Casimir inequalities for the spin-½ Heisenberg J₁–J₄ chain

Each site n ∈ ℤ has a spin Sₙ of length ½ (ħ = 1), and

H = Σₙ [4 Sₙ·Sₙ₊₁ + Sₙ·Sₙ₊₄].

Bound the ground-state energy per site, e, in exact rationals by adding angular momenta.

Bounds and percentage ranges are rounded outwards (lower ends down, upper ends up), but a fraction's decimal after ≈ is rounded to the nearest. The gap and percentages come from the printed bounds.

Averaged over n, let x = ⟨Sₙ·Sₙ₊₁⟩ and y = ⟨Sₙ·Sₙ₊₄⟩, so that e = 4x + y. A block here is two groups of spins, with one coupling inside each and one between them. The pairs in a group of total length A add up to [A(A + 1) − Σs(s + 1)]/2, and groups of lengths A ≥ B have a scalar product in [−B(A + 1), AB]. A block's lowest level is a linear inequality on the means, and a linear program combines these.

Single bonds give x ≥ −3/4 and y ≥ −3/4, so e ≥ −3 − 3/4 = −15/4 = −3.75.

Blocks of three spins:
- S₂·(S₁ + S₃) ≥ −½×(1 + 1), so x ≥ −1/2 (the last optimum had −3/4).
- S₁·(S₂ + S₅) ≥ −½×(1 + 1), so x + y ≥ −1 (was −3/2).
Then e = 3x + (x + y) ≥ −3/2 − 1 = −5/2 = −2.5. An optimal point is x = −1/2, y = −1/2.

Blocks of four spins:
- S₂·(S₁ + S₃ + S₆) ≥ −½×(3/2 + 1), so 2x + y ≥ −5/4 (was −3/2).
Then e = 2x + (2x + y) ≥ −1 − 5/4 = −9/4 = −2.25. An optimal point is x = −1/2, y = −1/4. Such blocks of five or six gain nothing in x and y alone.

Bring in the uncoupled p = ⟨Sₙ·Sₙ₊₂⟩, which must cancel in the end:
- S₅·(S₁ + S₄ + S₆ + S₉) ≥ −½×(2 + 1), so x + y ≥ −3/4.
- (S₁ + S₂ + S₃)² ≥ 3/4 (spin ½ or more) puts its three pairs' sum at or above (3/4 − 3×3/4)/2, so 2x + p ≥ −3/4.
- With S₁ + S₅ of length 0 or 1, −2 S₃·(S₁ + S₅) + S₁·S₅ is at least 0 − 3/4 = −3/4 or −1 + 1/4 = −3/4, so y − 4p ≥ −3/4.
Then e = (4/7)(x + y) + (12/7)(2x + p) + (3/7)(y − 4p) ≥ −3/7 − 9/7 − 9/28 = −57/28 ≈ −2.0357. An optimal point is x = −3/7, y = −9/28, p = 3/28.

Bring in the uncoupled q = ⟨Sₙ·Sₙ₊₃⟩, which must cancel in the end:
- With S₄ + S₅ of length 0 or 1, (S₄ + S₅)·(S₁ + S₃ + S₆ + S₈) + 3 S₄·S₅ is at least 0 − 9/4 = −9/4 or −3 + 3/4 = −9/4, so 5x + 2y + 2p + 2q ≥ −9/4.
- With S₁ + S₂ of length 0 or 1, −2 S₄·(S₁ + S₂) + S₁·S₂ is at least 0 − 3/4 = −3/4 or −1 + 1/4 = −3/4, so x − 2p − 2q ≥ −3/4.
Then e = (2/5)(5x + 2y + 2p + 2q) + (4/5)(2x + p) + (2/5)(x − 2p − 2q) + (1/5)(y − 4p) ≥ −9/10 − 3/5 − 3/10 − 3/20 = −39/20 = −1.95. An optimal point is x = −9/20, y = −3/20, p = 3/20, q = 0.

All two-group blocks of up to six among nine consecutive spins, with 8 unknowns, stay at −39/20. The uncoupled p and q were picked with hindsight, by trying subsets of the means in this program's certificate.

From above, take products of blocks in which two groups at full length are coupled to their least total spin. The projection theorem gives the moments, and a bond between blocks has their product. Periods of 1, 2, 3, 4 and 6 sites were searched.
- Single spins, repeated every two sites: point S₁ up and S₂ down. Then x = −1/4 and y = 1/4, so e ≤ −3/4 = −0.75.
- Pairs, repeated every two sites: couple S₁ with S₂ to a singlet, so that ⟨S₁·S₂⟩ = −3/4. Then x = (−3/4 + 0)/2 = −3/8 and y = 0, so e ≤ −3/2 = −1.5.
- Up to four spins: nothing lower was found.

Numerically, weighted clusters of 13 spins certify e ≥ −1.721 (2 s), and a matrix-product state of bond dimension 32 certifies e ≤ −1.708 (1 s). The gap between the rational bounds −39/20 and −3/2 is 0.450, about 26% of |e| ≈ 1.708. By the numerical bounds, the rational lower bound's own error is 50 to 54% of that gap.

The matrix-product state has x = −0.422, y = −0.019, p = 0.135 and q = −0.071 (uncertified). Its excess over −39/20 is the sum of each inequality's slack times its multiplier:

inequality | slack | multiplier | product
5x + 2y + 2p + 2q ≥ −9/4 | 0.230 | 2/5 | 0.092
2x + p ≥ −3/4 | 0.041 | 4/5 | 0.033
x − 2p − 2q ≥ −3/4 | 0.200 | 2/5 | 0.080
y − 4p ≥ −3/4 | 0.191 | 1/5 | 0.038

These products, from the rounded means, add up to 0.243.

With coupling J on the y bonds, e = 4x + Jy. Keep to coupled pairs. Other blocks then matter too:
- S₅·(S₁ + S₉) ≥ −½×(1 + 1), so y ≥ −1/2.

J | optimal x, y | e ≥
0 to 4 | −1/2, −1/4 | −2 − (1/4)J
4 to 16 | −1/4, −1/2 | −1 − (1/2)J